Local energies for hard-core bosons on a graph of six sites and eleven bonds

The bonds ⟨ij⟩ are 1–2, 1–3, 1–4, 2–3, 2–4, 2–5, 3–4, 3–5, 4–5, 4–6, 5–6. N bosons, at most one to a site, have H = Σ [V nᵢnⱼ − t(bᵢ†bⱼ + bⱼ†bᵢ)]. Enclose the lowest eigenvalue E₀ for
  (a) N = 2; t = 1; V = 8
  (b) N = 2; t = 2 on 4–5, 5–6 and 1 elsewhere; V = 8 on 2–3, −2 on 2–4, 3–4 and −4 elsewhere

Bounds are rounded outwards (lower ones down, upper ones up). Percentages come from the rounded numbers as printed.

(a) No off-diagonal element is positive, so by Perron–Frobenius some ground state is nonnegative and has every symmetry. Up to the site permutation (2 3), the amplitudes (with their weights) are ψ₁ on 110000 (2), ψ₂ on 100100 (1), ψ₃ on 100010 (1), ψ₄ on 100001 (1), ψ₅ on 011000 (1), ψ₆ on 010100 (2), ψ₇ on 010010 (2), ψ₈ on 010001 (2), ψ₉ on 000110 (1), ψ₁₀ on 000101 (1), ψ₁₁ on 000011 (1). The weight w counts the configurations that share an amplitude. H is symmetric for the squared norm Σ wψ², and ⟨H⟩ = Σ wψ(Hψ)/Σ wψ². On the amplitudes, H acts as
  (Hψ)₁ = 7ψ₁ − ψ₂ − ψ₃ − ψ₅ − ψ₆
  (Hψ)₂ = −2ψ₁ + 8ψ₂ − ψ₃ − ψ₄ − 2ψ₆
  (Hψ)₃ = −2ψ₁ − ψ₂ − ψ₄ − 2ψ₇ − ψ₉
  (Hψ)₄ = −ψ₂ − ψ₃ − 2ψ₈ − ψ₁₀
  (Hψ)₅ = −2ψ₁ + 8ψ₅ − 2ψ₆ − 2ψ₇
  (Hψ)₆ = −ψ₁ − ψ₂ − ψ₅ + 7ψ₆ − ψ₇ − ψ₈ − ψ₉
  (Hψ)₇ = −ψ₃ − ψ₅ − ψ₆ + 7ψ₇ − ψ₈ − ψ₉
  (Hψ)₈ = −ψ₄ − ψ₆ − ψ₇ − ψ₈ − ψ₁₀ − ψ₁₁
  (Hψ)₉ = −ψ₃ − 2ψ₆ − 2ψ₇ + 8ψ₉ − ψ₁₀ − ψ₁₁
  (Hψ)₁₀ = −ψ₄ − 2ψ₈ − ψ₉ + 8ψ₁₀ − ψ₁₁
  (Hψ)₁₁ = −2ψ₈ − ψ₉ − ψ₁₀ + 8ψ₁₁
The row sums are 3, 2, −7, −5, 2, 1, 2, −6, 1, 3, 4, so E₀ ≥ −7 (Gershgorin).

For any positive ψ, the lowest level is a weighted average of the entry-by-entry ratios Hψ/ψ, as the overlap of ψ with that nonnegative ground state shows. So the least ratio is a lower bound (Barta), while ⟨H⟩ is an upper bound. ψ = (1, 1, 3, 4, 1, 1, 1, 4, 1, 2, 1) gives Hψ = (1, −3, −10, −14, 2, −2, −3, −13, −2, 2, −3), with ratios of about 1, −3, −3.33, −3.5, 2, −2, −3, −3.25, −2, 1, −3. The least gives E₀ ≥ −7/2 = −3.5, and ⟨H⟩ = (2 − 3 − 30 − 56 + 2 − 4 − 6 − 104 − 2 + 4 − 3)/(2 + 1 + 9 + 16 + 1 + 2 + 2 + 32 + 1 + 4 + 1) = −200/71 ≤ −2.8169.

ψ = (2, 3, 10, 13, 2, 3, 3, 12, 3, 4, 3) gives Hψ = (−4, −9, −29, −41, 0, −4, −9, −38, −5, −11, −7), with ratios of about −2, −3, −2.9, −3.15, 0, −1.33, −3, −3.17, −1.67, −2.75, −2.33. The least gives E₀ ≥ −19/6 ≥ −3.1667, and ⟨H⟩ = (−16 − 27 − 290 − 533 − 24 − 54 − 912 − 15 − 44 − 21)/(8 + 9 + 100 + 169 + 4 + 18 + 18 + 288 + 9 + 16 + 9) = −242/81 ≤ −2.9876.

Hence −3.1667 ≤ E₀ ≤ −2.9876, a gap of 6.0% of the trial energy's depth below the best unsymmetrized configuration (at 0). Numerically (uncertified) E₀ ≈ −3.0201, so the lower bound has 82% of the slack.

(b) Now
  (Hψ)₁ = −5ψ₁ − ψ₂ − ψ₃ − ψ₅ − ψ₆
  (Hψ)₂ = −2ψ₁ − 4ψ₂ − 2ψ₃ − ψ₄ − 2ψ₆
  (Hψ)₃ = −2ψ₁ − 2ψ₂ − 2ψ₄ − 2ψ₇ − ψ₉
  (Hψ)₄ = −ψ₂ − 2ψ₃ − 2ψ₈ − ψ₁₀
  (Hψ)₅ = −2ψ₁ + 8ψ₅ − 2ψ₆ − 2ψ₇
  (Hψ)₆ = −ψ₁ − ψ₂ − ψ₅ − 3ψ₆ − 2ψ₇ − ψ₈ − ψ₉
  (Hψ)₇ = −ψ₃ − ψ₅ − 2ψ₆ − 5ψ₇ − 2ψ₈ − ψ₉
  (Hψ)₈ = −ψ₄ − ψ₆ − 2ψ₇ − ψ₈ − ψ₁₀ − ψ₁₁
  (Hψ)₉ = −ψ₃ − 2ψ₆ − 2ψ₇ − 4ψ₉ − 2ψ₁₀ − ψ₁₁
  (Hψ)₁₀ = −ψ₄ − 2ψ₈ − 2ψ₉ − 4ψ₁₀ − 2ψ₁₁
  (Hψ)₁₁ = −2ψ₈ − ψ₉ − 2ψ₁₀ − 4ψ₁₁
The row sums are −9, −11, −9, −6, 2, −10, −12, −7, −12, −11, −9, so E₀ ≥ −12.

ψ = (3, 4, 4, 3, 2, 4, 5, 3, 6, 5, 4) gives Hψ = (−29, −41, −36, −23, −8, −40, −51, −29, −60, −49, −38), with ratios of about −9.67, −10.25, −9, −7.67, −4, −10, −10.2, −9.67, −10, −9.8, −9.5. The least gives E₀ ≥ −41/4 = −10.25, and ⟨H⟩ = (−174 − 164 − 144 − 69 − 16 − 320 − 510 − 174 − 360 − 245 − 152)/(18 + 16 + 16 + 9 + 4 + 32 + 50 + 18 + 36 + 25 + 16) = −97/10 = −9.7.

ψ = (8, 11, 10, 7, 4, 11, 14, 8, 17, 13, 10) gives Hψ = (−76, −109, −97, −60, −34, −109, −139, −77, −164, −129, −99), with ratios of about −9.5, −9.91, −9.7, −8.57, −8.5, −9.91, −9.93, −9.625, −9.65, −9.92, −9.9. The least gives E₀ ≥ −139/14 ≥ −9.9286, and ⟨H⟩ = (−1216 − 1199 − 970 − 420 − 136 − 2398 − 3892 − 1232 − 2788 − 1677 − 990)/(128 + 121 + 100 + 49 + 16 + 242 + 392 + 128 + 289 + 169 + 100) = −8459/867 ≤ −9.7566.

Hence −9.9286 ≤ E₀ ≤ −9.7566, a gap of 3.0% of the trial energy's depth below the best unsymmetrized configuration (at −4). Numerically E₀ ≈ −9.7653, so the lower bound has 95% of the slack.